Is Seidl's plan optimal for four electrons with a softened Coulomb repulsion?

On a continuous line, the unit cells from x = 0 to 13 have constant densities ρ = A 0.1, B 0.1, C 0.1, D 0.15, E 0.15, F 0.2, G 0.35, H 0.6, J 0.95, K 0.6, L 0.35, M 0.2, P 0.15. Pairs at distance d repel with w = 1/√(d² + 6.25). V is the least mean repulsion of any plan, a joint distribution of the 4 positions with density ρ.

Bounds on V are rounded outwards (lower ones down, upper ones up), and percentages come from the printed numbers. Numbers after “at least” are rounded down, and those after “within” up, as is the constant κ.

With ∫xρ = 31.15 and ∫x²ρ ≈ 271.93, the mean d² of a pair is at most (2/3)(271.93 − 970.32/4) ≈ 19.6, which would need a fixed centre of mass. As w is falling and convex in d², V ≥ 1.180.

The running totals of ρ are 0.1, 0.2, 0.3, 0.45, 0.6, 0.8, 1.15, 1.75, 2.7, 3.3, 3.65, 3.85, 4. Seidl's plan puts particles where they reach t, t + 1, t + 2 and t + 3, for t uniform in (0, 1), moving linearly through
t | positions | repulsion, at the unrounded positions
0 | 0, 6.57, 8.26, 9.5 | 1.309
0.1 | 1, 6.86, 8.37, 9.67 | 1.360
0.15 | 1.5, 7, 8.42, 9.75 | 1.387
0.2 | 2, 7.08, 8.47, 9.83 | 1.412
0.3 | 3, 7.25, 8.58, 10 | 1.471
0.45 | 4, 7.5, 8.74, 10.43 | 1.514
0.6 | 5, 7.75, 8.89, 10.86 | 1.571
0.65 | 5.25, 7.83, 8.95, 11 | 1.584
0.7 | 5.5, 7.92, 9, 11.25 | 1.584
0.75 | 5.75, 8, 9.08, 11.5 | 1.584
0.8 | 6, 8.05, 9.17, 11.75 | 1.584
0.85 | 6.14, 8.11, 9.25, 12 | 1.571
1 | 6.57, 8.26, 9.5, 13 | 1.514
Integrating over t gives V ≤ 1.497445. The plan would be optimal if w were convex in d, but w is concave below d ≈ 1.77. The tangent at d = 3.19 stays under w down to 0, and using it on that stretch makes w convex and gives V ≥ 1.466040. The two differ because neighbours come within 1.09.

A plan on cell centres becomes a continuous one, with the same distances, when all particles slide together across their cells. This one gives V ≤ 1.510:
probability | cells | d | repulsion, rounded
0.1 | AGJK | 6, 8, 9, 2, 3, 1 | 0.154 + 0.119 + 0.107 + 0.312 + 0.256 + 0.371 = 1.319
0.05 | BGKK | 5, 8, 8, 3, 3, 0 | 0.179 + 0.119 + 0.119 + 0.256 + 0.256 + 0.400 = 1.329
0.05 | BHJL | 6, 7, 9, 1, 3, 2 | 0.154 + 0.135 + 0.107 + 0.371 + 0.256 + 0.312 = 1.335
0.1 | CHJL | 5, 6, 8, 1, 3, 2 | 0.179 + 0.154 + 0.119 + 0.371 + 0.256 + 0.312 = 1.391
0.15 | DHJL | 4, 5, 7, 1, 3, 2 | 0.212 + 0.179 + 0.135 + 0.371 + 0.256 + 0.312 = 1.465
0.05 | EHJL | 3, 4, 6, 1, 3, 2 | 0.256 + 0.212 + 0.154 + 0.371 + 0.256 + 0.312 = 1.561
0.1 | EHKK | 3, 5, 5, 2, 2, 0 | 0.256 + 0.179 + 0.179 + 0.312 + 0.312 + 0.400 = 1.638
0.05 | FHKK | 2, 4, 4, 2, 2, 0 | 0.312 + 0.212 + 0.212 + 0.312 + 0.312 + 0.400 = 1.760
0.15 | FJJM | 3, 3, 6, 0, 3, 3 | 0.256 + 0.256 + 0.154 + 0.400 + 0.256 + 0.256 = 1.578
0.1 | GHKP | 1, 3, 6, 2, 5, 3 | 0.371 + 0.256 + 0.154 + 0.312 + 0.179 + 0.256 = 1.528
0.05 | GJJM | 2, 2, 5, 0, 3, 3 | 0.312 + 0.312 + 0.179 + 0.400 + 0.256 + 0.256 = 1.715
0.05 | GJJP | 2, 2, 6, 0, 4, 4 | 0.312 + 0.312 + 0.154 + 0.400 + 0.212 + 0.212 = 1.602

For a lower bound, take any plan and round each coordinate up or down at random, independently and without bias, to a mesh of spacing h. That adds a variance of h²/6 on average, so if w″ ≤ κ the repulsion rises by at most κh²/6 for each pair, or κh² in all. Here w″ peaks at d² = 9.375, and κ = 0.013 suffices. Whatever the plan, each cell's weight goes equally to its ends, giving node occupations m. So for any potential u on the nodes, the rounded plan costs at least the mesh bound, Σmu + min(repulsion − Σu), minimized over all their configurations. For h = 1, with an optimal u rounded:
x = 0, 1, 2, 3, 4, 5, 6, 7, 8, 9, 10, 11, 12, 13: m = 0.05, 0.1, 0.1, 0.125, 0.15, 0.175, 0.275, 0.475, 0.775, 0.775, 0.475, 0.275, 0.175, 0.075; u = 0, 0.045, 0.097, 0.165, 0.253, 0.359, 0.485, 0.617, 0.676, 0.661, 0.592, 0.46, 0.334, 0.238
Rounded down, Σmu is 2.0822 and the minimum is −0.5950, with particles at 1, 7, 9 and 10.

Finer meshes, with upper bounds from sliding plans across cells of side h (the best of which stands for V in gap/V), give
h | nodes | mesh bound | κh², rounded up | V ≥ | V ≤ | gap/V | time
1 | 14 | 1.487 | 0.013 | 1.474 | 1.510 | 2.4% | 0.03 s
1/2 | 27 | 1.4950 | 0.0033 | 1.4917 | 1.4997 | 0.53% | 0.07 s
1/4 | 53 | 1.49624 | 0.00082 | 1.49542 | 1.49758 | 0.14% | 0.4 s
1/8 | 105 | 1.49665 | 0.00021 | 1.49644 | 1.49700 | 0.037% | 4 s

In the finest mesh plan, particles can coincide, and the centre of mass has variance 0.76, against 0.84 in Seidl's. A particle's mean distance to its nearest neighbour, by its cell, is (uncertified)
cell | A | B | C | D | E | F | G | H | J | K | L | M | P
Seidl's plan | 6.21 | 5.49 | 4.67 | 3.88 | 3.12 | 2.41 | 1.74 | 1.24 | 1.23 | 1.24 | 1.74 | 2.41 | 3.12
mesh plan | 6.21 | 5.49 | 4.72 | 3.83 | 3.21 | 2.45 | 1.77 | 1.34 | 0.99 | 0.94 | 1.87 | 2.61 | 3.25

The best of these bounds are 1.49644 ≤ V ≤ 1.49700, so Seidl's plan is too high by at least 0.029%. Changing the range in w = 1/√(d² + s), and taking the better of the mesh h = 1/8 and the bounds from Seidl's plan:
s | V ≥ | V ≤ | Seidl's plan | which is
1 | 2.0843 | 2.0854 | 2.0854 | within 0.053%, but not proved optimal
2.25 | 1.86072 | 1.86162 | 1.86162 | within 0.049%, but not proved optimal
16 | 1.1346 | 1.1349 | 1.1383 | too high by at least 0.29%
56.25 | 0.70999 | 0.71004 | 0.71361 | too high by at least 0.50%